Lattice gas on the bcc lattice, with a hard core, V₇, V₈, V₉ and V₁₀

The infinite bcc lattice consists of the integer points (x, y, z) with all three coordinates even or all odd, with metric R² = x² + y² + z². Each site has an occupation n = 0 or 1, and H = Σ V nᵢnⱼ, counting each pair once, with couplings labelled by symmetry class. No two particles may form a pair of class 1, 2, 3, 4, 5 or 6.

class | R² | example | pairs per site
1 | 3 | (0,0,0) to (1,1,1) | 4
2 | 4 | (0,0,0) to (2,0,0) | 3
3 | 8 | (0,0,0) to (2,2,0) | 6
4 | 11 | (0,0,0) to (3,1,1) | 12
5 | 12 | (0,0,0) to (2,2,2) | 4
6 | 16 | (0,0,0) to (4,0,0) | 3
7 | 19 | (0,0,0) to (3,3,1) | 12
8 | 20 | (0,0,0) to (4,2,0) | 12
9 | 24 | (0,0,0) to (4,2,2) | 12
10 | 27 | (0,0,0) to (5,1,1) | 12

Bound the least energy per site E₀ at each density θ from 0 to close packing, for (V₇, V₈, V₉, V₁₀) = (10, −10, −9, 7), (10, 10, 1, 5) and (−5, 5, 2, 2).

With spatial averages θ = ⟨n⟩ and P = ⟨nᵢnⱼ⟩, the energy per site is E = 12V₇P₇ + 12V₈P₈ + 12V₉P₉ + 12V₁₀P₁₀. An inequality that holds in every state of a small cluster can be averaged over all the cluster's symmetry images. That makes it a linear constraint on these moments in any configuration, periodic or not. Below, a, b, c, … are the values on a cluster's sites, in order, and brackets give the classes of their pairs. Coexisting domains of two structures attain the chord between their points (θ, E). Kanamori's method proves a chord to be E₀ by writing E minus the chord as a sum of nonnegative terms.

For (10, −10, −9, 7), E = 120P₇ − 120P₈ − 108P₉ + 84P₁₀. A search of periodic cells suggests these structures, with moments (θ, P₇, P₈, P₉, P₁₀):
I: the empty lattice; (0, 0, 0, 0, 0); E = 0
II: particles only where 4x + y + 2z ≡ 0 mod 18 (18-site cell, space group R-3); (1/18, 0, 1/72, 1/72, 0); E = −19/6
III: particles only where 6x + 5y + 3z ≡ 0 mod 15 (15-site cell, space group I4/m); (1/15, 1/45, 1/90, 0, 0); E = 4/3

On the 7-site cluster a (1,1,−1), b (−2,−2,0), c (2,0,0), d (0,2,0), e (1,1,1), f (2,0,2), g (0,2,2), add these lines, whose means follow the arrows:
  b → θ
  −(ab + be) → −2P₇
  −(bc + bd) → −2P₈
  −(bf + bg) → −2P₉
Over 14 allowed states the least sum is 0, so L₁ = θ − 2P₇ − 2P₈ − 2P₉ ≥ 0.
On the 15-site cluster a (2,0,−2), b (0,2,−2), c (1,−1,−1), d (−1,1,−1), e (3,3,−1), f (0,0,0), g (4,0,0), k (4,2,0), l (0,4,0), m (2,4,0), o (1,−1,1), p (−1,1,1), r (3,3,1), s (2,0,2), t (0,2,2), add:
  e + k + m + r → 4θ
  ap + bo + ct + ds − (ar + br + ck + dm + ef + es + et + fr + ko + mp) → −6P₇
  −(am + bk + ce + de + fk + fm + gm + kl + kt + ms + or + pr) → −12P₈
  −(cr + dr + eo + ep) → −4P₉
  cl + dg + gp + lo − (cm + dk + kp + mo) → 0, in class 10
Over 73 allowed states the least sum is 0, so L₂ = 2θ − 3P₇ − 6P₈ − 2P₉ ≥ 0.
Chord I–II is exact, as E + 57θ = 51L₁ + 3L₂ + 231P₇ + 84P₁₀ ≥ 0.
On a (0,0,−2), b (2,0,−2), c (−1,−1,−1), d (1,−1,−1), e (−1,1,−1), f (1,1,−1), g (0,−2,0), k (2,−2,0), l (−2,0,0), m (0,0,0), o (2,0,0), p (0,2,0), r (2,2,0), s (−1,−1,1), t (1,−1,1), u (−1,1,1), v (1,1,1), w (0,0,2), β (2,0,2) [155 pairs excluded; bs, bu, cr, cβ, ek, eβ, ku, rs in class 7; aβ, bl, bw, gr, kl, kp, lr, lβ in 8], the integer N = a+b+c+d+e+f+g+k+l+m+o+p+r+s+t+u+v+w+β has ⟨N⟩ = 19θ and ⟨N²⟩ = 19θ + 16P₇ + 16P₈, so (N−1)(N−2) ≥ 0 gives L₃ = 1 − 19θ + 8P₇ + 8P₈ ≥ 0.
On a (1,1,−1), b (3,1,−1), c (0,0,0), d (4,0,0), e (0,2,0), f (4,2,0), g (1,−1,1), k (3,−1,1), l (−1,1,1), m (5,1,1), o (1,3,1), p (3,3,1), r (0,0,2), s (4,0,2), t (0,2,2), u (4,2,2), v (1,1,3), w (3,1,3), add:
  l + m → 2θ
  −(am + bl + gm + kl + lp + lw + mo + mv) → −8P₈
  −(cm + dl + em + fl + ls + lu + mr + mt) → −8P₁₀
Over 68 allowed states the least sum is 0, so L₄ = θ − 4P₈ − 4P₁₀ ≥ 0.
On a (−1,1,−1), b (1,1,−1), c (−2,0,0), d (0,0,0), e (2,0,0), f (−2,2,0), g (0,2,0), k (2,2,0), l (−1,−1,1), m (1,−1,1), o (−1,1,1), p (1,1,1), r (3,1,1), s (−1,3,1), t (1,3,1), u (−2,0,2), v (0,0,2), w (2,0,2), β (−2,2,2), γ (0,2,2), ζ (2,2,2), η (−1,1,3), κ (1,1,3), add:
  −(a + b + c + d + e + f + g + k + l + m + o + p + r + s + t + u + v + w + β + γ + ζ + η + κ) → −23θ
  aw + aζ + bu + bβ + ct + cκ + es + eη + fm + fκ + kl + kη + lζ + mβ + sw + tu → 16P₇
  ar + aκ + bη + ck + cw + ef + eu + fζ + kβ + lr + lt + ms + rs + rη + uζ + wβ → 16P₈
  cζ + eβ + fw + ku → 4P₉
  cr + fr + ru + rβ → 4P₁₀
Over 64 allowed states the least sum is −1, so L₅ = 1 − 23θ + 16P₇ + 16P₈ + 4P₉ + 4P₁₀ ≥ 0.
Chord II–III is not proved: E − (405θ − 798/31) = (846/31)L₁ + (2340/31)L₂ + (42/31)L₃ + (105/31)L₄ + (756/31)L₅ ≥ 0 falls 7/93 short, at moments (2/31, 1/62, 3/248, 1/248, 1/248) for which no structure was found.
Also 1/15 − θ = (4/15)L₁ + (1/15)L₃ + (8/15)P₉, so III is close-packed.

A linear program at fixed θ also bounds E₀, starting from the range that the one-site moment leaves each term alone (Fréchet's inequalities). The table gives its bound at the θ of II and III as larger clusters are admitted, and the worst gap there, relative to |E| = 19/6 of II.

θ | 1/18 | 1/15 | gap
each term alone (Fréchet) | −38/3 | −76/5 | 522%
plus L on ≤ 7 sites | −10/3 | −4 | 168%
plus L on ≤ 15 sites | −19/6 | −19/5 | 162%
plus L on ≤ 18 sites | −19/6 | −19/5 | 162%
plus L on ≤ 19 sites | −19/6 | 4/3 | 0
plus L on ≤ 23 sites | −19/6 | 4/3 | 0

For (10, 10, 1, 5), E = 120P₇ + 120P₈ + 12P₉ + 60P₁₀. The candidates are:
I: θ = 0, E = 0
IV: particles only at (0,0,0), with periods (3,3,3), (3,−3,3), (−3,3,3) (27-site cell, space group Im-3m); (1/27, 0, 0, 0, 0); E = 0
V: particles only where 3x − y + 5z ≡ 0 mod 24 (24-site cell, space group C2/m); (1/24, 0, 0, 1/72, 0); E = 1/6
II: θ = 1/18, E = 11/6
III: θ = 1/15, E = 4

Chord I–IV is exact, as E = 120P₇ + 120P₈ + 12P₉ + 60P₁₀ ≥ 0.
On a (0,0,−2), b (2,0,−2), c (0,2,−2), d (−1,−1,−1), e (1,−1,−1), f (−1,1,−1), g (1,1,−1), k (3,1,−1), l (1,3,−1), m (0,−2,0), o (2,−2,0), p (−2,0,0), r (0,0,0), s (2,0,0), t (−2,2,0), u (0,2,0), v (2,2,0), w (−1,−1,1), β (1,−1,1), γ (−1,1,1), ζ (1,1,1), η (3,1,1), κ (1,3,1), ξ (0,0,2), π (2,0,2), ρ (0,2,2), add:
  −(o + t) − 2(a + b + c + d + e + f + g + k + l + m + p + r + s + u + v + w + β + γ + ζ + η + κ + ξ + π + ρ) → −50θ
  2(aη + aκ + bw + bγ + bκ + cw + cβ + cη + dv + dπ + dρ + eρ + fπ + km + kξ + kρ + lp + lξ + lπ + mη + pκ + vw) + et + fo + oγ + tβ → 48P₇
  2(aπ + aρ + bp + bξ + cm + cξ + dk + dl + eκ + fη + kγ + lβ + mv + mρ + pv + pπ + wη + wκ) + mt + op + ou + st → 40P₈
  2(bρ + cπ + dη + dκ + kw + lw) + bt + co + oρ + tπ → 16P₉
  2(kp + lm + mκ + pη) + kt + lo + oκ + tη → 12P₁₀
Over 106 allowed states the least sum is −2, so L₆ = 1 − 25θ + 24P₇ + 20P₈ + 8P₉ + 6P₁₀ ≥ 0.
Chord IV–V is not proved: E − (36θ − 36/25) = (36/25)L₆ + (2136/25)P₇ + (456/5)P₈ + (12/25)P₉ + (1284/25)P₁₀ ≥ 0 falls 8/75 short, at moments (1/25, 0, 0, 0, 0) for which no structure was found.
On a (0,0,−2), b (2,0,0), c (0,2,0), d (1,1,1), e (−2,−2,2) [ab, ac, ad, bc, bd, cd excluded; de in 7; ae, be, ce in 9], L₇ = ⟨e(1−a)(1−b)(1−c)(1−d)⟩ = θ − P₇ − 3P₉ ≥ 0.
Chord V–II is not proved: E − (120θ − 348/67) = (348/67)L₆ + (660/67)L₇ + (348/67)P₇ + (1080/67)P₈ + (1932/67)P₁₀ ≥ 0 falls 145/402 short, at moments (3/67, 0, 0, 1/67, 0) for which no structure was found.
Chord II–III is exact, as E − (195θ − 9) = 12L₁ + 9L₅ + 24P₁₀ ≥ 0.

For (−5, 5, 2, 2), E = −60P₇ + 60P₈ + 24P₉ + 24P₁₀. The candidates are:
I: θ = 0, E = 0
VI: particles only at (0,0,0), with periods (3,3,1), (1,−3,3), (−3,1,3) (20-site cell, space group R-3m); (1/20, 1/80, 0, 0, 0); E = −3/4
III: θ = 1/15, E = −2/3

On a (2,0,0), b (4,0,0), c (0,2,0), d (0,0,2), e (3,3,3) [ab, ac, ad, cd excluded; ae, be, ce, de in 7; bc, bd in 8], L₈ = ⟨bd(1−e) + bc(1−e) + e(1−a)(1−b)(1−c)(1−d)⟩ = θ − 4P₇ + 2P₈ ≥ 0.
Chord I–VI is exact, as E + 15θ = 15L₈ + 30P₈ + 24P₉ + 24P₁₀ ≥ 0.
Chord VI–III is not proved: E − (5θ − 20/19) = (20/19)L₅ + (365/19)L₈ + (90/19)P₈ + (376/19)P₉ + (376/19)P₁₀ ≥ 0 falls 1/19 short, at moments (1/19, 1/76, 0, 0, 0) for which no structure was found.
At θ = 1/20 the linear program's bound, with Fréchet's inequalities always kept, drops from −3/4 to −3/2 without L₈. No other single L matters there.

The searches whose results were kept took 6 s.